Temple's bound with a proved gap for a 15-site piece of the square lattice in the Hubbard model

The sites, with one orbital each, lie on a square grid:

 1   2       3   4
 5   6   7   8   9
10  11  12  13
14  15

The 20 nearest-neighbour bonds are 1–2, 3–4, 5–6–7–8–9, 10–11–12–13, 14–15, 1–5, 2–6, 3–8, 4–9, 5–10, 6–11, 7–12, 8–13, 10–14 and 11–15. The Hamiltonian is H = −t Σ hᵢⱼ + U Σ nᵢ↑nᵢ↓, where hᵢⱼ = Σσ (c†ᵢσ cⱼσ + h.c.) hops along a bond. Here t = 1 and U = 6, so energies are in units of t.

With four electrons and total spin 0, this finite lattice model has 4,200 multiplets, with energies E₀ ≤ E₁ ≤ …. We bound E₀ from both sides, using only products of the Hamiltonian with vectors.

Bounds are rounded outwards: lower ones (including Temple's ρ) down, and upper ones (the mean energies) up. Differences and percentages come from the printed numbers.

Temple's inequality says that a state with mean energy m and variance σ² gives E₀ ≥ m − σ²/(ρ − m), provided that m < ρ ≤ E₁. It follows from ⟨(H − E₀)(H − ρ)⟩ ≥ 0. A Ritz value for E₁ is an upper bound, so it can't serve as ρ. But the repulsion is positive, so no level Eⱼ falls as U grows, and at U = 0 all are known. The one-electron levels are ±2.964, ±2.327, ±1.691, ±1.502, ±0.647, ±0.421, ±0.297 and 0. Listing their occupations from the lowest up, the free singlets begin:

level | occupations | energy
E₀ | 22 | −10.582
E₁ | 211 | −9.946
E₂ | 2101 | −9.757
E₃ | 202 | −9.310
E₄ | 121 | −9.309
E₅ | 2011 | −9.121

The free E₁ gives ρ = −9.947, but at U = 6 the best trial state has m = −9.616336, which is above it. So start from E₃ ≥ −9.311 and raise U in steps, with the start and the steps planned from the numerical low spectrum up to the final U. Eⱼ ≥ x means that at most j levels lie below x, so finding i of them in a window under x leaves at most j − i below the window, there and at all larger U. Residuals verify each value to 10⁻⁴ (0.04 s in all, without the planning).

U | known | eigenvalues found below that | conclusion
1.65 | E₃ ≥ −9.311 | −9.3175 | E₂ ≥ −9.318
3.7 | E₂ ≥ −9.318 | −9.3248 | E₁ ≥ −9.325

So ρ = −9.325 is valid at U = 6, whereas such a chain from E₂ is estimated to end near −9.77. The trial states are Lanczos vectors grown from the free ground singlet, which has Σ⟨nᵢ↑nᵢ↓⟩ = 0.00284 + 0.00315 + 2×0.01751 + 0.00890 + 0.02142 + 0.03879 + 0.02472 + 0.10382 + 0.02345 + 0.04172 + 0.01405 + 0.01279 + 0.00340 + 0.00380 = 0.33787, and so m ≈ −10.582 + 6×0.33787. The tridiagonal matrix begins with −8.56, 1.58, 5.80, 4.52, 2.28 on its diagonal and 3.13, 4.07, 8.55, 5.14 beside it. Lehmann's bound is Temple's for the vector of the same Krylov space that makes it highest. Widths are shares of the 1.06 that m gains in all.

Lanczos steps | m ≥ E₀ | σ² | ρ − m | Temple | width | Lehmann | width
0 | −8.555 | 9.80 | −0.770 | no bound | – | no bound | –
1 | −9.444 | 1.23 | 0.119 | −19.8 | 977% | −19.2 | 920%
2 | −9.5322 | 0.453 | 0.2072 | −11.72 | 206% | −11.15 | 153%
3 | −9.582 | 0.147 | 0.257 | −10.16 | 55% | −9.98 | 38%
4 | −9.598 | 0.0816 | 0.273 | −9.90 | 28% | −9.77 | 16%
6 | −9.613 | 0.0131 | 0.288 | −9.659 | 4.3% | −9.640 | 2.5%
8 | −9.61547 | 0.00275 | 0.29047 | −9.6250 | 0.90% | −9.6205 | 0.47%
10 | −9.6160 | 0.000919 | 0.2910 | −9.6192 | 0.30% | −9.6174 | 0.13%
12 | −9.61620 | 0.000382 | 0.29120 | −9.6176 | 0.13% | −9.61667 | 0.044%
15 | −9.616314 | 0.000077 | 0.291314 | −9.61658 | 0.025% | −9.616408 | 0.0089%
20 | −9.616336 | 0.0000105 | 0.291336 | −9.616373 | 0.0035% | −9.616346 | 0.00094%

Taking E₀ ≈ −9.616336, after four steps the upper bound is off by 0.018 and Temple's by 0.28. The inequality allows the admixed states to sit at ρ, 0.291 above E₀, while their typical excitation energy σ²/(m − E₀) is 0.0816/0.018 ≈ 4.5. The numerical E₁ ≈ −9.161 in place of ρ would narrow Temple's last bracket by a factor of 1.56. Temple's last bound is −9.616373, and Lehmann's best gives −9.616346 ≤ E₀ ≤ −9.616336. This singlet is nondegenerate, with the next at least 0.291336 higher.